A lower bound worked in full for H₂GeN, (5e, 4o)

The model geometry is planar C2v, with these bond lengths in Å: Ge–N 1.73; each Ge–H 1.53. Angle: H1–Ge–H2 115°. H is the Coulomb Hamiltonian of 5 electrons in the 4 natural orbitals of a ²B₂ CASSCF/cc-pVDZ solution, with 18 inner orbitals (10 a₁, 1 a₂, 3 b₁, 4 b₂) kept full.

Orbitals (C2v labels; main atomic weights):
1 (a₁): on N; N 2s 55%, N 2p 27%
2 (b₁): π(Ge–N); N 2p 58%, Ge 4p 41%
3 (b₂): N 2p
4 (b₁): π*(Ge–N); Ge 4p 58%, N 2p 41%

With E_pq = Σ_σ a†_pσ a_qσ, and leaving out the constant energy of the nuclei and inner orbitals, H = Σ h_pq E_pq + ½ Σ (pq|rs)(E_pq E_rs − δ_qr E_ps). The integrals below, rounded to whole millihartrees (mEh), define this finite model, whose lower bounds say nothing about the continuum. Those not related to them by permutation symmetry are zero.
h₁₁ = −2616, h₂₂ = −2043, h₃₃ = −2406, h₄₄ = −1735, h₂₄ = 586
(11|11) = 595, (22|22) = 426, (33|33) = 647, (44|44) = 398, (11|22) = 430, (11|33) = 552, (11|44) = 413, (22|33) = 457, (22|44) = 400, (33|44) = 425
(12|12) = 46, (13|13) = 79, (14|14) = 56, (23|23) = 20, (24|24) = 139, (34|34) = 15
(11|24) = −167, (12|14) = −39, (22|24) = −108, (23|34) = −16, (24|33) = −179, (24|44) = −85

Enclose its lowest doublet energy E by a trial state and a certificate short enough to check.

Energy bounds are rounded outwards (lower ones down, upper ones up), and floors on eigenvalues and the certificate's constant are rounded down. Gaps come from the printed energies.

The determinant Φ with occupations |2210⟩ has E₀ = 2h₁₁ + 2h₂₂ + h₃₃ + (11|11) + (22|22) + 4(11|22) + 2(11|33) + 2(22|33) − 2(12|12) − (13|13) − (23|23) = −7156. These orthogonal functions have its spin:
E₄₂²Φ/2, with coupling to Φ (24|24) = 139, lies −2h₂₂ + 2h₄₄ − (22|22) + (44|44) − 4(11|22) + 4(11|44) − 2(22|33) + 2(33|44) + 2(12|12) − 2(14|14) + (23|23) − (34|34) = 441 above it
E₃₂E₄₃Φ, with squared norm 2 and coupling to Φ −h₂₄ − 2(11|24) + (12|14) − (22|24) + 2(23|34) − (24|33) = −36
E₄₁²Φ/2, with coupling to Φ (14|14) = 56
On Φ and these, H − E₀ has the lower triangle [0; 139, 441; −36, −11, 338; 56, 46, −39, 1069]. The coefficients 1, −0.28, 0.07, −0.04 give E ≤ −7156 − 47.739/1.0898 ≤ −7199.80. Full CI, which is numerically exact, gives E ≤ −7201.588, so the correlation energy E₀ − E is 45.588 mEh.

On 5 electrons, H is a sum over pairs of K = (h + h′)/4 + v, where h and h′ act on the pair's two electrons and v is their repulsion. A doublet has on average 4 singlet and 6 triplet pairs. Each costs at least K's lowest eigenvalue for its spin (the D condition). The normalized pair 11 has 2×(−2616)/4 + 595 = −713.0, and 12 has (−2616 − 2043)/4 + 430 ± 46. Here are K's blocks, as rounded lower triangles, each with a floor on its eigenvalues that was proved by exact elimination.
Singlet 11, 22, 24, 33, 44: [−713.0; 46.0, −595.5; −55.2, 54.4, −405.5; 79.0, 20.0, −22.6, −556.0; 56.0, 139.0, 87.0, 15.0, −469.5] ≥ −766.0
Singlet 12, 14: [−688.8; −59.5, −618.8] ≥ −722.9
Singlet 13: −624.5
Singlet 23, 34: [−635.3; −48.5, −595.3] ≥ −667.8
Triplet 12, 14: [−780.8; 18.5, −730.8] ≥ −787.0
Triplet 13: −782.5
Triplet 23, 34: [−675.3; 16.5, −625.3] ≥ −680.3
Triplet 24: −683.5
So E ≥ −4×766.0 − 6×787.0 = −7786.0, a gap of 1282% of the correlation energy.

Holes give the Q condition. The full shell has the Fock elements F₁₁ = −2616 + 595 + 2×430 − 46 + 2×552 − 79 + 2×413 − 56 = 588, F₂₂ = −2043 + 426 + 2×430 − 46 + 2×457 − 20 + 2×400 − 139 = 752, F₃₃ = −2406 + 647 + 2×552 − 79 + 2×457 − 20 + 2×425 − 15 = 995, F₄₄ = −1735 + 398 + 2×413 − 56 + 2×400 − 139 + 2×425 − 15 = 929 and F₂₄ = −244, and the energy tr(h + F) = −5536. Its 3 holes have −F for h and the same repulsion, and form 1.5 singlet and 1.5 triplet pairs.
Singlet 11, 22, 24, 33, 44: [7.0; 46.0, −326.0; −55.2, 19.8, −301.5; 79.0, 20.0, −22.6, −348.0; 56.0, 139.0, 52.3, 15.0, −531.0] ≥ −608.4
Singlet 12, 14: [−194.0; −84.0, −289.5] ≥ −338.4
Singlet 13: −160.5
Singlet 23, 34: [−396.5; −73.0, −522.0] ≥ −555.6
Triplet 12, 14: [−286.0; −6.0, −401.5] ≥ −401.9
Triplet 13: −318.5
Triplet 23, 34: [−436.5; 41.0, −552.0] ≥ −565.1
Triplet 24: −579.5
So E ≥ −5536 − 1.5×608.4 − 1.5×579.5 ≥ −7317.9, a gap of 255%.

Subtracting squares first does better. Let γ_pq = ⟨E_pq⟩ and Γ_pq,rs = Σ_στ ⟨a†_pσ a†_qτ a_sτ a_rσ⟩ = Γ_qp,sr = Γ_rs,pq in a real state, so that ⟨H⟩ = Σ h_pq γ_pq + ½ Σ (pr|qs) Γ_pq,rs. ‖B‖² is ⟨B†B⟩ summed over any spin components, P†_pq = a†_p↑a†_q↓ + a†_q↑a†_p↓ (one term if p = q), T†_pq creates a normalized triplet pair, and σ_pq = a†_p σ a_q with Pauli's matrices.
s₁ = ‖T†₁₄ + 0.24T†₁₂‖² = 3.1728 − 1.5864γ₁₁ − 0.0864γ₂₂ − 1.5γ₄₄ − 0.72γ₂₄ + 0.0288Γ₁₂,₁₂ − 0.0288Γ₁₂,₂₁ + 0.5Γ₁₄,₁₄ − 0.5Γ₁₄,₄₁ + 0.24Γ₁₂,₁₄ − 0.24Γ₁₂,₄₁
s₂ = ‖E₁₄ − 0.5E₁₂ − 0.2E₂₁ + 0.1E₄₁‖² = 0.05γ₁₁ + 0.25γ₂₂ + γ₄₄ − γ₂₄ + 0.29Γ₁₂,₂₁ + 1.01Γ₁₄,₄₁ + 0.2Γ₁₁,₂₂ − 0.5Γ₁₁,₂₄ + 0.2Γ₁₁,₄₄ − 1.04Γ₁₂,₄₁
s₃ = ‖P†₁₃‖² = 2 − γ₁₁ − γ₃₃ + Γ₁₃,₁₃ + Γ₁₃,₃₁
s₄ = ‖P†₁₁ + 0.44P†₃₃ + 0.35P†₂₂ + 0.2P†₄₄‖² = 1.3561 − γ₁₁ − 0.1225γ₂₂ − 0.1936γ₃₃ − 0.04γ₄₄ + 0.5Γ₁₁,₁₁ + 0.06125Γ₂₂,₂₂ + 0.0968Γ₃₃,₃₃ + 0.02Γ₄₄,₄₄ + 0.35Γ₁₁,₂₂ + 0.44Γ₁₁,₃₃ + 0.2Γ₁₁,₄₄ + 0.154Γ₂₂,₃₃ + 0.07Γ₂₂,₄₄ + 0.088Γ₃₃,₄₄
s₅ = ‖E₁₂ + 0.44E₁₄ − 0.32E₂₁‖² = 0.1024γ₁₁ + γ₂₂ + 0.1936γ₄₄ + 0.88γ₂₄ + 1.1024Γ₁₂,₂₁ + 0.1936Γ₁₄,₄₁ − 0.64Γ₁₁,₂₂ − 0.2816Γ₁₁,₂₄ + 0.88Γ₁₂,₄₁
s₆ = ‖σ₂₄ − 0.28σ₄₂ + 0.23σ₃₃‖² = 0.2352γ₂₂ + 0.1587γ₃₃ + 3γ₄₄ − 2.1568Γ₂₄,₂₄ − 1.0784Γ₂₄,₄₂ − 0.1587Γ₃₃,₃₃ + 1.68Γ₂₂,₄₄ − 0.6624Γ₂₃,₃₄ − 0.3312Γ₂₃,₄₃
s₇ = ‖T†₁₂ − 0.24T†₁₄‖² = 3.1728 − 1.5864γ₁₁ − 1.5γ₂₂ − 0.0864γ₄₄ + 0.72γ₂₄ + 0.5Γ₁₂,₁₂ − 0.5Γ₁₂,₂₁ + 0.0288Γ₁₄,₁₄ − 0.0288Γ₁₄,₄₁ − 0.24Γ₁₂,₁₄ + 0.24Γ₁₂,₄₁
s₈ = ‖P†₂₄ + 0.61P†₂₂ + 0.21P†₄₄‖² = 2.4162 − 1.3721γ₂₂ − 1.0441γ₄₄ − 1.64γ₂₄ + 0.18605Γ₂₂,₂₂ + Γ₂₄,₂₄ + Γ₂₄,₄₂ + 0.02205Γ₄₄,₄₄ + 1.22Γ₂₂,₂₄ + 0.1281Γ₂₂,₄₄ + 0.42Γ₂₄,₄₄
s₉ = ‖P†₂₂ − 0.44P†₃₃ + 0.31P†₄₄ − 0.22P†₁₁‖² = 1.3381 − 0.0484γ₁₁ − γ₂₂ − 0.1936γ₃₃ − 0.0961γ₄₄ + 0.0242Γ₁₁,₁₁ + 0.5Γ₂₂,₂₂ + 0.0968Γ₃₃,₃₃ + 0.04805Γ₄₄,₄₄ − 0.22Γ₁₁,₂₂ + 0.0968Γ₁₁,₃₃ − 0.0682Γ₁₁,₄₄ − 0.44Γ₂₂,₃₃ + 0.31Γ₂₂,₄₄ − 0.1364Γ₃₃,₄₄

In ⟨H⟩ − 159.3s₁ − 109s₂ − 59s₃ − 170s₄ − 51s₅ − 44s₆ − 115.2s₇ − 68s₈ − 14s₉, these coefficients change:
constant: −3.1728×159.3 − 2×59 − 1.3561×170 − 3.1728×115.2 − 2.4162×68 − 1.3381×14 ≥ −1402.51
γ₁₁: −2616 + 1.5864×159.3 − 0.05×109 + 59 + 170 − 0.1024×51 + 1.5864×115.2 + 0.0484×14 ≈ −1961.53
γ₂₂: −2043 + 0.0864×159.3 − 0.25×109 + 0.1225×170 − 51 − 0.2352×44 + 1.5×115.2 + 1.3721×68 + 14 ≈ −1816.91
γ₃₃: −2406 + 59 + 0.1936×170 − 0.1587×44 + 0.1936×14 ≈ −2318.36
γ₄₄: −1735 + 1.5×159.3 − 109 + 0.04×170 − 0.1936×51 − 3×44 + 0.0864×115.2 + 1.0441×68 + 0.0961×14 ≈ −1657.83
γ₂₄: 1172 + 0.72×159.3 + 109 − 0.88×51 − 0.72×115.2 + 1.64×68 ≈ 1379.39
Γ₁₁,₁₁: 297.5 − 0.5×170 − 0.0242×14 ≈ 212.16
Γ₁₂,₁₂: 430 − 0.0288×159.3 − 0.5×115.2 ≈ 367.81
Γ₁₂,₂₁: 46 + 0.0288×159.3 − 0.29×109 − 1.1024×51 + 0.5×115.2 ≈ 20.36
Γ₁₃,₁₃: 552 − 59 = 493
Γ₁₃,₃₁: 79 − 59 = 20
Γ₁₄,₁₄: 413 − 0.5×159.3 − 0.0288×115.2 ≈ 330.03
Γ₁₄,₄₁: 56 + 0.5×159.3 − 1.01×109 − 0.1936×51 + 0.0288×115.2 ≈ 19
Γ₂₂,₂₂: 213 − 0.06125×170 − 0.18605×68 − 0.5×14 ≈ 182.94
Γ₂₄,₂₄: 400 + 2.1568×44 − 68 ≈ 426.9
Γ₂₄,₄₂: 139 + 1.0784×44 − 68 ≈ 118.45
Γ₃₃,₃₃: 323.5 − 0.0968×170 + 0.1587×44 − 0.0968×14 ≈ 312.67
Γ₄₄,₄₄: 199 − 0.02×170 − 0.02205×68 − 0.04805×14 ≈ 193.43
Γ₁₁,₂₂: 46 − 0.2×109 − 0.35×170 + 0.64×51 + 0.22×14 = 0.42
Γ₁₁,₂₄: −78 + 0.5×109 + 0.2816×51 ≈ −9.14
Γ₁₁,₃₃: 79 − 0.44×170 − 0.0968×14 ≈ 2.84
Γ₁₁,₄₄: 56 − 0.2×109 − 0.2×170 + 0.0682×14 ≈ 1.15
Γ₁₂,₁₄: −334 − 0.24×159.3 + 0.24×115.2 ≈ −344.58
Γ₁₂,₄₁: −78 + 0.24×159.3 + 1.04×109 − 0.88×51 − 0.24×115.2 ≈ 1.06
Γ₂₂,₂₄: −216 − 1.22×68 = −298.96
Γ₂₂,₃₃: 20 − 0.154×170 + 0.44×14 = −0.02
Γ₂₂,₄₄: 139 − 0.07×170 − 1.68×44 − 0.1281×68 − 0.31×14 ≈ 40.13
Γ₂₃,₃₄: −32 + 0.6624×44 ≈ −2.85
Γ₂₃,₄₃: −358 + 0.3312×44 ≈ −343.43
Γ₂₄,₄₄: −170 − 0.42×68 = −198.56
Γ₃₃,₄₄: 15 − 0.088×170 + 0.1364×14 ≈ 1.95
Sharing each, unrounded, among its equal moments gives new integrals, and a new K.
Singlet 11, 22, 24, 33, 44: [−556.44; 0.42, −542.58; −6.46, 32.45, −323.33; 2.84, −0.02, −22.63, −533.84; 1.15, 40.13, 103.44, 1.95, −442.06] ≥ −557.00
Singlet 12, 14: [−556.44; 0.66, −555.80] ≥ −556.86
Singlet 13: at least −556.98
Singlet 23, 34: [−556.82; −0.72, −554.05] ≥ −557.00
Triplet 12, 14: [−597.15; −0.40, −593.81] ≥ −597.20
Triplet 13: at least −596.98
Triplet 23, 34: [−596.82; −2.14, −584.05] ≥ −597.17
Triplet 24: at least −560.24
So E ≥ −1402.51 − 4×557.00 − 6×597.20 = −7213.71, a gap of 27%, and with the short trial state −7213.71 ≤ E ≤ −7199.80.

What each square buys, with the weights optimized afresh each time:
square | E ≥ with those up to it | E ≥ with all but it
s₁ | −7651 | −7429
s₂ | −7533 | −7541
s₃ | −7469 | −7312.8
s₄ | −7459 | −7419
s₅ | −7355.5 | −7436
s₆ | −7337.0 | −7333.4
s₇ | −7282.6 | −7337.0
s₈ | −7220.2 | −7282.2
s₉ | −7213.1 | −7220.2

A semidefinite program over all squares of aa, a†a† and a†a (DQG) certifies −7203.72 (a gap of 4.7%, in 0.02 s). Adding T1 and T2′, the sums of two squares of cubic operators whose three-electron terms cancel, gives −7201.589 (exact but for rounding).